Glauber dynamics of the Ising antiferromagnet on the honeycomb lattice

Every site of the honeycomb lattice (each site has 3 neighbours) has a spin + or −. A configuration's weight has a factor 2/5 per bond with equal spins. At rate 1 each site is redrawn given the rest. Bound the generator's least nonzero decay rate Δ, for all large periodic systems whose sides are multiples of 6 cells.

All bounds and ranges are rounded outwards (lower limits down, upper ones up). The percentage width comes from the printed bounds.

Dobrushin's bound. A one-site difference between two coupled copies heals at rate 1. It spreads to a neighbour no faster than its influence, the total variation by which it changes that neighbour's law. So Δ ≥ 1 − Σ influence. Throughout, outside neighbours are treated as independent, even if shared or adjacent, which only adds cases. A site's law, as one neighbour (the partner) changes, with one row for each value of its odds:
other neighbours | odds +:− without the partner | P(+) if the partner is +, − | influence
++ | 4:25 | 8/133, 2/7 | 30/133
+− | 1:1 | 2/7, 5/7 | 3/7
−− | 25:4 | 5/7, 125/133 | 30/133
Here 1 − (3·3/7) is −2/7, so it fails.

Pairs. Minus the generator is a sum H of projectors hₓ = 1 − (conditional average over site x), which commute unless adjacent, so H² ≥ H + Σ{h,h′} over bonds. Also {h,h′} ≥ −c(h + h′), with c the two sites' maximal correlation given the rest. The largest distinct values:
their odds without each other | joint weights | c²
1:1, 1:1 | [[2,5], [5,2]] | 21²/(7·7·7·7) = 9/49
So the largest c equals the largest influence, and this gains nothing on Dobrushin.

Clusters. A semidefinite program shares the products in H² among the bonds and the connected sets of k sites, so that each set's Σb{h,h′} + Σah is ≥ 0 for every boundary. Then Δ ≥ 1 − Σa, summed over the sets that contain a site.
k | shapes | boundary cases | Δ ≥ (each a constant) | Δ ≥ (each a depends on the neighbours) | unknowns in the latter | seconds
2 | 1 | 6 | fails (≈ −0.29) | fails (≈ −0.072) | 6 | 0.02
3 | 1 | 18 | fails (≈ −0.098) | fails (≈ −0.0056) | 20 | 0.05
4 | 2 | 37 | fails (≈ −0.032) | 0.00589 | 36 | 0.3
5 | 2 | 84 | fails (≈ −0.0079) | 0.0213 | 65 | 4
Without the positive products of non-neighbours, k = 5 gives none.

Upper bound. Δ ≤ ⟨H²⟩/⟨H⟩ for any test function. Take Σεₓuₓ, with u = 1, −1 on +, − and ε alternating in sign. With dₓ = hₓuₓ, the ratio is 1 + 2Σ_bonds Re(ε*ε′)⟨dd′⟩/Σ_sites |ε|²⟨d²⟩. Each average lies between its extremes over all boundary conditions of a surrounding patch:
patch | ⟨d²⟩ | ⟨dd′⟩ | Δ ≤
6 sites (0.01 s) | 0.386 to 0.696 | 0.102 to 0.255 | 0.561
10 sites (0.02 s) | 0.434 to 0.652 | 0.117 to 0.233 | 0.462
14 sites (0.03 s) | 0.468 to 0.611 | 0.133 to 0.215 | 0.347
20 sites (1 s) | 0.495 to 0.597 | 0.143 to 0.191 | 0.282
Per cell, the last is 1 + (−6·0.143)/(2·0.597). So 0.0213 ≤ Δ ≤ 0.282, a width of 92% of the upper bound.